Frustrating spins 1 on a 7-site fragment of the face-centred cubic lattice

All 7 sites have spin s = 1. H = Σ J Sᵢ·Sⱼ over 14 bonds:
J = 1 on 1–5, 1–6, 2–5, 3–6, 4–5, 4–6, 5–7, 6–7
J = x on 1–2, 1–3, 1–4, 1–7, 2–7, 3–7
As x rises from 0, bound the first point x* at which the ground state's total spin changes.

Bounds are rounded outwards (lower ones down, upper ones up), and the intercepts and slopes of the states' lines are rounded up. Percentages come from the printed bounds.

Write H = A + xB. For x ≤ 0, Lieb–Mattis applies to the sublattices {1,2,3,4,7} and {5,6}, of spins 5×1 = 5 and 2×1 = 2, so S = 3. Let E be the lowest energy with S = 3, and F that of the other 7 sectors. Certified diagonalization (<0.1 s) gives, at x = 0:
S | multiplets | energy ≥ | slope ⟨B⟩ ≤
0 | 36 | −7.237 | −0.807
1 | 91 | −8.308 | 1.789
2 | 105 | −9.156 | 3.822
3 | 84 | −9.923 | 5.843
4 | 49 | −6.714 | 5.808
5 | 21 | −2.686 | 5.802
6 | 6 | 2.208 | 5.861
The one sector left out has energy ≥ 7.999.

Split B into solvable pieces, with S(…) summing spins:
  0.5 S₁·S(2,4) ≥ −0.5×1×(2 + 1) = −1.5; likewise S₁·S(3,4)
  0.25 S(1,2,7)² ≥ 0; likewise S(1,3,7)²
  0.5 S₇·S(2,3) ≥ −0.5×1×(2 + 1) = −1.5
Pairs in several pieces get their full J: 2×0.5 = 1 on 1–2, 1–4, 1–7, 2–7 (and pairs equivalent by symmetry). Subtract the squares' s(s+1) terms, 1.5×2 = 3. So B ≥ −2×1.5 − 1.5 − 3 = −7.5. By Weyl, F ≥ −9.156 − 7.5x while E's state at x = 0 gives E ≤ −9.922 + 5.843x, so x* ≥ 0.766/13.343 ≥ 0.0574.

E and F are concave, so they lie above their chords and below their states' lines ⟨A⟩ + x⟨B⟩. The spin holds while one of E's lines is under F's chords, and has changed once one of F's lines is under E's chords. A coarse scan first finds the spin changed at x = 0.5, so start there.
x = 0.5: E ≥ −7.052 with line −9.811 + 5.52x, and F ≥ −8.037 (S = 1) with line −6.987 − 2.097x.
  −9.922 + 5.843x minus F's chord is −0.766 at 0 and 1.0365 at 0.5, so x* ≥ 0.5×0.766/1.8025 ≥ 0.21.
  −6.987 − 2.097x minus E's chord is 2.936 at 0 and −0.9835 at 0.5, so x* ≤ 0.5×2.936/3.9195 ≤ 0.38.
x = 0.3: E ≥ −8.183 with line −9.903 + 5.739x, and F ≥ −8.062 (S = 2) with line −8.475 + 1.379x.
  [0, 0.3] is safe: at worst, at 0.3, −8.181 < −8.062.
  −9.903 + 5.739x minus F's chord is −0.1193 at 0.3 and 1.0035 at 0.5, so x* ≥ 0.3 + 0.2×0.1193/1.1228 ≥ 0.3212.
  −8.475 + 1.379x minus E's chord is 0.1217 at 0.3 and −0.7335 at 0.5, so x* ≤ 0.3 + 0.2×0.1217/0.8552 ≤ 0.3285.
x = 0.33: E ≥ −8.0105 with line −9.8979 + 5.7198x, and F ≥ −8.0216 (S = 2) with line −8.4512 + 1.3023x.
  −9.8979 + 5.7198x minus F's chord is −0.11996 at 0.3 and 0.011234 at 0.33, so x* ≥ 0.3 + 0.03×0.11996/0.131194 ≥ 0.3274.
  −8.4512 + 1.3023x minus E's chord is 0.12249 at 0.3 and −0.010941 at 0.33, so x* ≤ 0.3 + 0.03×0.12249/0.133431 ≤ 0.3276.

So 0.3274 ≤ x* ≤ 0.3276. The width is 0.061% of the lower end, and Weyl's bound reached 18% of that end. To first order in x, S = 2 would cross at (−9.156 + 9.923)/(5.843 − 3.822) ≈ 0.380. Classical spins start to cant near 0.318. Further diagonalization finds a ground state with S = 2 at x = 0.329; S = 1 at x = 0.5 and 1; S = 0 at x = 1.5; S = 1 at x = 2, 3, 5 and 10.